Bose–Hubbard model on the rectangular lattice at fixed chemical potential: moment bootstrap

Each site of the infinite rectangular lattice holds any number of bosons, n = b†b. A site has 2 horizontal bonds and 2 vertical bonds.
H = −Σ_horizontal (b_i†b_j + h.c.) − 2 Σ_vertical (b_i†b_j + h.c.) + 6 Σ n_i(n_i − 1) − 3 Σ n_i.
Bound e, the lowest energy per site over all particle numbers.

Bounds and proved ranges are rounded outwards (lower ends down, upper ends up). Gaps come from the rounded bounds.

For a first lower bound, dropping (b_i − b_j)†(b_i − b_j) ≥ 0 from every bond leaves 6n(n − 1) − 9n on each site. For n = 0, 1, 2, … this convex function starts 0, −9, −6, 9, so e ≥ −9.

Trial states give the upper bounds −5.281 from a mean-field product with ⟨n⟩ = 1.05 and |⟨b⟩| = 0.91; −5.386 from a product of clusters of 4 sites.

The bootstrap works with the moments of a large periodic lattice's ground state, which stays a ground state when averaged over the space group, complex conjugation and the global phase. Let 1 be a neighbour of site 0 across a horizontal bond and 2 be a neighbour across a vertical bond, and average over the choices. Then
e = −3⟨n⟩ + 6⟨b†²b²⟩ − 2⟨b₀†b₁⟩ − 4⟨b₀†b₂⟩.
Minimizing this under constraints that the ground state obeys gives a lower bound. For any operators O, the matrix ⟨O†O′⟩ is positive (positivity), and ⟨[H, O]⟩ = 0 (stationarity). As no O can lower the energy, the matrix G(O, O′) = ½⟨O†[H, O′] + O′†[H, O]⟩ is positive too (stability). For example,
G(b, b) = 3⟨n⟩ − 12⟨b†²b²⟩ + 2⟨b₀†b₁⟩ + 4⟨b₀†b₂⟩
G(b†, b†) = −3 + 21⟨n⟩ + 12⟨b†²b²⟩ − 2⟨b₀†b₁⟩ − 4⟨b₀†b₂⟩
G(n, n) = 2⟨b₀†b₁⟩ + 4⟨b₀†b₂⟩
G(b², b²) = −6⟨b†²b²⟩ − 24⟨b†³b³⟩ + 4⟨b₀†²b₀b₁⟩ + 8⟨b₀†²b₀b₂⟩
G(b†b², b†b²) = −9⟨b†²b²⟩ − 33⟨b†³b³⟩ − 12⟨b†⁴b⁴⟩ + 4⟨b₀†²b₀b₁⟩ + 8⟨b₀†²b₀b₂⟩ + 2⟨b₀†³b₀²b₁⟩ + 4⟨b₀†³b₀²b₂⟩
G(b†², b†²) = 12 + 168⟨n⟩ + 150⟨b†²b²⟩ + 24⟨b†³b³⟩ − 8⟨b₀†b₁⟩ − 16⟨b₀†b₂⟩ − 4⟨b₀†²b₀b₁⟩ − 8⟨b₀†²b₀b₂⟩
G(b, b†b²) = −9⟨b†²b²⟩ − 12⟨b†³b³⟩ + 2⟨b₀†²b₀b₁⟩ + 4⟨b₀†²b₀b₂⟩

The first rung is positivity for the operators 1, b₀², b₀³, and b, b† and n on site 0 and its 4 neighbours. Later rungs add stationarity and stability, which grow with the moments in use, and these groups of operators with their adjoints (not counting any that the first rung has):
hops (8 operators): b_i†b_j, n_j on bonds at site 0
far (40 operators): b within three steps
two-step (28 operators): b_i†b_k for two-step paths that contain site 0
cubics (42 operators): b_i, n_i b_i, n_i b_j, b_i†b_j² on the hops' bonds
pairs (17 operators): b_i², b_i b_j there
quartics (25 operators): b_i†²b_i², b_i†²b_i b_j, n_i n_j there
integers: ⟨O†(n₀ − m)(n₀ − m − 1)O′⟩ is positive, for m = 0…3 and O of degree 2 or less
Each dual certificate is checked in interval arithmetic. Its residual is controlled by a priori bounds ⟨b†ᵏbᵏ⟩ ≤ 1.8, 1.4, 1.1, 0.96, … for k = 1, 2, …, which follow from G(bᵏ, bᵏ) ≥ 0.

Each row keeps the earlier constraints. Where there was a choice, the first column shows the gap that each candidate would leave, and the best was taken. Gaps to −5.386 are relative to the size of the best trial state's hopping energy, which is 5.05.
gap if added | added | moments | largest matrix | e ≥ | gap | seconds (other candidates excluded)
– | first rung | 13 | 6 | −9.376 | 79% | 0.03
– | stationarity and stability | 22 | 6 | −9.376 | 79% | 0.03
hops 19%, far 79%, two-step 43%, cubics 21%, pairs 79%, quartics 61%, integers 72% | hops | 98 | 14 | −6.330 | 19% | 0.08
far 19%, two-step 15%, cubics 13%, pairs 15%, quartics 11%, integers 19% | quartics | 229 | 39 | −5.953 | 11% | 0.2
far 11%, two-step 8.1%, cubics 10%, pairs 11%, integers 11% | two-step | 480 | 67 | −5.795 | 8.1% | 0.5
far 7.9%, cubics 7.0%, pairs 7.7%, integers 7.9% | cubics | 720 | 67 | −5.737 | 7.0% | 2
far 5.4%, pairs 6.9%, integers 6.9% | far | 1118 | 67 | −5.659 | 5.4% | 5
pairs 5.4%, integers 5.4% | integers | 1138 | 67 | −5.657 | 5.4% | 5
– | pairs | 1138 | 67 | −5.656 | 5.3% | 6
The last rung has 130 stationarity equations. Its gap is 13%* without quartics, 11% without stability, 7.5% without cubics, 7.3% without hops, 7.0% without two-step, 6.9% without far, 5.5% without stationarity, 5.4% without integers and 5.4% without pairs. An asterisk means that the solver stalled short of the optimum, and the entry is the best that was certified with those constraints or some of them.

Some optimal moments of the first and last rungs follow. They are uncertified, and quantities at an optimum use their unrounded values. Extremizing a moment on the last rung, with the energy held below the best trial state's, proves a range for it. A dash marks a first-rung moment that isn't in e, or a range that wasn't calculated.
moment | first rung | last rung | proved range
⟨n⟩ | 1.25 | 1.07 | 0.96 to 1.17
⟨b†²b²⟩ | 0.31 | 0.45 | 0.29 to 0.58
⟨b₀†b₁⟩ | 1.25 | 0.84 | 0.57 to 0.93
⟨b₀†b₂⟩ | 1.250 | 0.876 | –
⟨n₀n₁⟩ | – | 1.100 | –
⟨b†³b³⟩ | – | 0.074 | –
At the last optimum, G(b, b†b²)² ≤ G(b, b) G(b†b², b†b²) reads 1.27² ≤ 2.93 × 1.75. The bounds leave open whether the density is exactly 1. In all, −5.656 ≤ e ≤ −5.386. Fitted to the last rung's moments, the operator A ≈ b₀ + 1.13n₀b₀ − 0.26 Σ_horizontal b_j − 0.53 Σ_vertical b_j + 0.027n₀ Σ_horizontal b_j + 0.04n₀ Σ_vertical b_j − 0.078 Σ_horizontal n_j b_j − 0.17 Σ_vertical n_j b_j has ⟨A†A⟩ = 0.0030 before rounding, against 1.1 for its first term alone, so its square is a nearly tight constraint.

With stationarity, stability, hops, quartics and two-step added, at other chemical potentials:
coefficient of Σ n | e ≥ | trial state's e | ⟨n⟩
3 | −0.93 | −0.72 | 0.28 to 0.65
0 | −3.00 | −2.61 | 0.55 to 0.96
−6 | −9.38 | −8.93 | 1.05 to 1.49
−9 | −13.77 | −13.27 | 1.32 to 1.75